Casimir inequalities for the spin-1 Heisenberg triangular tube

Each cell n ∈ ℤ has spins aₙ, bₙ and cₙ of length 1 (ħ = 1), and

H = Σₙ [2 (aₙ·aₙ₊₁ + bₙ·bₙ₊₁ + cₙ·cₙ₊₁) + aₙ·bₙ + bₙ·cₙ + aₙ·cₙ].

Bound the ground-state energy per cell, e, in exact rationals by adding angular momenta.

Bounds are rounded outwards (lower ones down, upper ones up). The gap and percentages come from the printed bounds, and the one after “at most” is rounded up.

Averaged over n, let x = ⟨aₙ·aₙ₊₁ + bₙ·bₙ₊₁ + cₙ·cₙ₊₁⟩/3 and y = ⟨aₙ·bₙ + aₙ·cₙ + bₙ·cₙ⟩/3, so that e = 6x + 3y. A block here is two groups of spins, with one coupling inside each and one between them. The pairs in a group of total length A add up to [A(A + 1) − Σs(s + 1)]/2, and groups of lengths A ≥ B have a scalar product in [−B(A + 1), AB]. A block's lowest level, averaged over its images under the lattice's symmetries, is a linear inequality on the means, and a linear program combines these.

Single bonds give x ≥ −2 and y ≥ −2, so e ≥ −12 − 6 = −18.

Blocks of three spins:
- a₂·(a₁ + a₃) ≥ −1×(2 + 1), so x ≥ −3/2 (the last optimum had −2).
- (a₁ + b₁ + c₁)² ≥ 0 puts its three pairs' sum at or above (0 − 3×2)/2, so y ≥ −1 (was −2).
Then e = 6x + 3y ≥ −9 − 3 = −12. An optimal point is x = −3/2, y = −1. Such blocks of four, five or six gain nothing in x and y alone.

Bring in the uncoupled p = ⟨aₙ·bₙ₊₁ + aₙ·cₙ₊₁ + bₙ·aₙ₊₁ + bₙ·cₙ₊₁ + cₙ·aₙ₊₁ + cₙ·bₙ₊₁⟩/6 and q = ⟨aₙ·aₙ₊₂ + bₙ·bₙ₊₂ + cₙ·cₙ₊₂⟩/3, which must cancel in the end:
- With a₁ + b₂ + c₂ + a₃ of length 0, 1, 2, 3 or 4, 4 a₂·(a₁ + b₂ + c₂ + a₃) + a₁·b₂ + a₁·c₂ + a₁·a₃ + b₂·c₂ + b₂·a₃ + c₂·a₃ is at least −4, −11, −13, −14 or −14, so 8x + 9y + 4p + q ≥ −14.
- With b₁ + c₁ of length 0, 1 or 2, −2 a₂·(b₁ + c₁) + b₁·c₁ is at least 0 − 2 = −2, −2 − 1 = −3 or −4 + 1 = −3, so y − 4p ≥ −3.
- a₁·a₃ ≤ 1×1, so q ≤ 1.
Then e = (18/5)x + (3/10)(8x + 9y + 4p + q) + (3/10)(y − 4p) − (3/10)q ≥ −27/5 − 21/5 − 9/10 − 3/10 = −54/5 = −10.8. An optimal point is x = −3/2, y = −3/5, p = 3/5, q = 1.

All two-group blocks of up to six among seven consecutive spins (ordered a₁, b₁, c₁, a₂, …), with 5 unknowns, stay at −54/5. The uncoupled p and q were picked with hindsight, by trying subsets of the means in this program's certificate.

From above, take products of blocks in which two groups at full length are coupled to their least total spin. The projection theorem gives the moments, and a bond between blocks has their product. Periods of 1, 2 and 3 cells were searched.
- Single spins, repeated every two cells: point a₁, c₁, b₂ up and b₁, a₂, c₂ down. Then x = −1 and y = (−4×1 + 2×1)/6 = −1/3, so e ≤ −7.
- Pairs: nothing lower was found.
- Up to four spins: nothing lower was found.

Numerically, weighted clusters of 8 spins certify e ≥ −10.973 (0.2 s for the best cluster tried), and a matrix-product state of bond dimension 32 certifies e ≤ −9.478 (2 s). The gap between the rational bounds −54/5 and −7 is 3.80, about 40% of |e| ≈ 9.478. By the numerical bounds, the rational lower bound's own error is at most 35% of that gap.

The matrix-product state has x = −1.315, y = −0.529, p = 0.431 and q = 0.801 (uncertified). Its excess over −54/5, which includes its own error, is the sum of each inequality's slack times its multiplier:

inequality | slack | multiplier | product
x ≥ −3/2 | 0.185 | 18/5 | 0.666
8x + 9y + 4p + q ≥ −14 | 1.244 | 3/10 | 0.373
y − 4p ≥ −3 | 0.747 | 3/10 | 0.224
q ≤ 1 | 0.199 | 3/10 | 0.060

These products, from the rounded means, add up to 1.323.